Free energy of the Ising antiferromagnet in a field on the stacked triangular lattice

The infinite stacked triangular lattice has a site at each integer (x,y,z). Bonds join sites that differ by (1,0,0), (0,1,0), (0,0,1) or (1,−1,0). Each site has a spin + or −, and δᵢⱼ is 1 for equal spins and 0 otherwise, while uᵢ is 1 for + and 0 for −. The Boltzmann weight has a factor (7/8)^δᵢⱼ for each bond and 3^uᵢ for each site. Up to a shift of the energy's zero, that is H = −ΣJσᵢσⱼ − hΣσᵢ with βJ = −0.067 and βh = 0.549. Z sums these weights on a box of N sites with free boundaries. Bound p = lim (ln Z)/N, which is −βf per site.

Bounds are rounded outwards (lower ones down, upper ones up). Gaps and percentages come from the printed numbers.

Give the states +, − independent probabilities (2/3, 1/3) on every site. By Gibbs–Bogoliubov, p is at least any state's entropy plus its mean log weight, here 0.6365 + (20/9) ln(7/8) + (2/3) ln 3, so p ≥ 1.0721.

Order the sites by z, then y, then x, and write the weight as a product of one factor W per site, which depends on that site and on a few earlier ones, its shield. Summing over the last site turns its W into a number R(shield), and so on backwards, so each site multiplies Z by between min R and max R. Moving a positive factor from some sites in one W to their translates in another leaves p unchanged, and can make R more even. Site 0 is the origin, and its shield is the first k of 1, 2, … = (−1,0,0), (1,−1,0), (0,−1,0), (0,0,−1), (2,−1,0), (0,1,−1), (−1,1,−1), (1,0,−1), (−1,2,−1), (1,1,−1), (0,2,−1), (−2,0,0), (3,−1,0), (−2,2,−1).

With nothing moved, only the sites that interact with site 0 matter.
W = (7/8)^(δ₀₁ + δ₀₂ + δ₀₃ + δ₀₄) · 3^u₀, so R(++++) = 1.759 + 1 = 2.759, R(+++−) = R(++−+) = R(+−++) = R(−+++) = 2.010 + 0.875 = 2.885, R(+−−−) = R(−+−−) = R(−−+−) = R(−−−+) = 2.625 + 0.670 = 3.295, R(−−−−) = 3.000 + 0.586 = 3.586, and otherwise R = 3.063.
Hence, rounding outwards, 2.758 ≤ e^p ≤ 3.587, and 1.014 ≤ p ≤ 1.278.

At k = 4, move factors from 1 to 0; 2 to 0; 3 to 0 and 4 to 0.
W = (7/8)^(δ₀₁ + δ₀₂ + δ₀₃ + δ₀₄) · 3^u₀ · (18/19)^(4u₀ − u₁ − u₂ − u₃ − u₄), so R(++++) = 1.759 + 1.241 = 3.000, R(+++−) = R(++−+) = R(+−++) = R(−+++) = 1.904 + 1.029 = 2.933, R(+−−−) = R(−+−−) = R(−−+−) = R(−−−+) = 2.232 + 0.707 = 2.939, R(−−−−) = 2.417 + 0.586 = 3.003, and otherwise R = 2.915.
Hence, rounding outwards, 2.914 ≤ e^p ≤ 3.003, and 1.069 ≤ p ≤ 1.100.

Next, arbitrary moved factors are optimized for each side separately, the lower one by a local search. The upper bound is then the Markov entropy decomposition, which replaces the entropy per site by that of a site given its shield. Gaps are relative to Δ = p − 0.9754, the gain over uniformly random states, which is 0.103 at the midpoint of the best bounds.
k | shield states | p ≥ | p ≤ | gap/Δ | time
4 | 16 | 1.074 | 1.088 | 14% | 0.1 s
5 | 32 | 1.0744 | 1.0833 | 8.6% | 0.1 s
6 | 64 | 1.0753 | 1.0828 | 7.3% | 0.2 s
7 | 128 | 1.0768 | 1.0823 | 5.3% | 0.2 s
8 | 256 | 1.0782 | 1.0795 | 1.3% | 0.4 s
10 | 1,024 | 1.0782 | 1.0793 | 1.1% | 2 s
12 | 4,096 | 1.07850 | 1.07919 | 0.67% | 10 s
14 | 16,384 | 1.07853 | 1.07910 | 0.55% | 49 s

Adding (1,0,−1) at k = 8 divides the gap by 4.2, while adding (0,1,−1) at k = 6 removes 16% of it. The Bethe approximation, 1.07921, lies 0.11% of Δ above the best upper bound. At k = 8, the upper bound is 1.278 with nothing moved, 1.0990 with one-site factors, 1.0797 with pairs and 1.0795 with triples, as with all factors.

The local distribution that attains the k = 14 upper bound has, uncertified, ⟨δᵢⱼ⟩ = 0.533 and ⟨uᵢ⟩ = 0.671, against 0.556 and 0.667 in the product state. With the weight 3^(uᵢ) changed to w^(uᵢ), w = 20/7 gives p ≤ 1.04656 and w = 63/20 gives p ≤ 1.11201. As p is convex in ln w, with slope ⟨uᵢ⟩, chords to p ≥ 1.07853 prove 0.655 ≤ ⟨uᵢ⟩ ≤ 0.687, averaged over sites.